The best order of 5 unequal line charges on a ring

5 classical particles move on a circle of radius 1: 1 of kind A (charge q = 1), 1 of kind B (charge q = 2), 1 of kind C (charge q = 4), 1 of kind D (charge q = 6) and 1 of kind E (charge q = 9). A pair at chord distance r adds −qq′ ln r. Find the order in the ground state, and enclose its energy E₀.

Bounds, including the cost of other orders, are rounded outwards (lower ones down, upper ones up), and the closest rival's energy down and its slack up. Percentages come from the printed bounds.

Clusters first. Each pair is best off diametrically opposite, which gives AB 1 × (−1.3863), AC 1 × (−2.7726), AD 1 × (−4.1589), AE 1 × (−6.2383), BC 1 × (−5.5452), BD 1 × (−8.3178), BE 1 × (−12.4766), CD 1 × (−16.6355), CE 1 × (−24.9533), DE 1 × (−37.4299). So E₀ ≥ −119.92. The sum of a triple's three such pair energies has the minimum (certified as below) ABC −8.163 (×1), ABD −11.994 (×1), ABE −17.882 (×1), ACD −20.618 (×1), ACE −30.378 (×1), ADE −43.220 (×1), BCD −25.202 (×1), BCE −36.441 (×1), BDE −49.707 (×1), CDE −64.091 (×1). Each pair lies in 3 triples, and dividing the total by 3 gives E₀ ≥ −102.57. The 5 clusters of 4, divided by 3, give −90.44.

In a fixed cyclic order a pair's angle θ stays between 0 and 2π, and with r = 2 sin(θ/2) its energy has a second derivative of at least (1/4)qq′. Under shifts δ with Σqδ = 0, the pairs' Taylor terms ½ × (1/4)qq′(δ − δ′)² add up to (11/4)Σqδ², as Σq = 22. So trial angles with net torques G (per radian) bound their whole order by E ≥ E_trial − Σ (1/11)G²/q. Take ACDBE at 0, 47, 130, 199, 285 degrees. For each later particle, a row gives the distance, the pair energy and the torque on that particle, each calculated from the angles.
A₁ | 0.797, 0.9051, 4.6 | 1.813, −3.56863, 1.399 | 1.973, −1.35868, −0.167 | 1.218, −1.77137, −5.865
C₂ | 1.325, −6.75825, 13.564 | 1.941, −5.30394, 0.997 | 1.749, −20.13052, −9.978
D₃ | 1.133, −1.49644, 8.73 | 1.953, −36.13452, 5.986
B₄ | 1.364, −5.58754, 9.651
particle | G | slack
A₁ | 0.033 | 9.9×10⁻⁵
C₂ | 0.017 | 6.6×10⁻⁶
D₃ | 0.247 | 0.00092
B₄ | −0.091 | 0.00038
E₅ | −0.206 | 0.00043
The rows' pair energies sum to −5.79358 − 32.19271 − 37.63096 − 5.58754. The minimum for ACDBE is therefore in [−81.2067, −81.2047].

trial for ACDBE | lower | upper | gap/(Σ_pairs qq′)
equal spacing | −83.0 | −78.9 | 2.4%
equilibrium rounded to 5° | −81.231 | −81.177 | 0.031%
equilibrium rounded to 1° | −81.2067 | −81.2047 | 0.0012%
equilibrium rounded to 0.1° | −81.2059250 | −81.2059156 | 5.4×10⁻⁶%
Here Σ_pairs qq′ = 173. Measured from the final upper bound, the cluster bounds leave 22%, 12% and 5.3%.

The closest rival, ADCBE, taken at 0, 60, 143, 198, 283, has the torques −0.05, −0.035, −0.003, 0.007, 0.08, so it can't go below its energy less its slack, −81.1759 − 0.0004 = −81.1763. Certifying all 12 orders (up to rotation and reflection) at their equilibria, in interval arithmetic, took under 0.01 s.
rank | order | spacings, each to the nearest degree | E, at least
1 | ACDBE | 47, 83, 69, 86, 75 | −81.2059210
2 | ADCBE | 60, 83, 55, 85, 77 | −81.1761
3 | ACEBD | 46, 102, 86, 68, 57 | −81.1468
4 | ADBCE | 60, 67, 54, 102, 77 | −81.1181
5 | ABDCE | 32, 67, 84, 103, 74 | −81.1167
6 | ABECD | 32, 85, 103, 84, 57 | −81.100
7 | ACBDE | 46, 54, 67, 118, 75 | −80.998
8 | ACBED | 45, 54, 85, 118, 58 | −80.996
9 | ABCDE | 32, 53, 83, 118, 74 | −80.948
10 | ABEDC | 31, 84, 118, 83, 44 | −80.916
11 | ABCED | 31, 53, 102, 118, 56 | −80.859
12 | ABDEC | 30, 66, 118, 102, 44 | −80.844
The first equilibrium's energy is at most −81.2059209. So −81.2059210 ≤ E₀ ≤ −81.2059209, and the ground state is ACDBE. Any inequivalent order costs at least 0.029 more, about 0.017% of Σ_pairs qq′.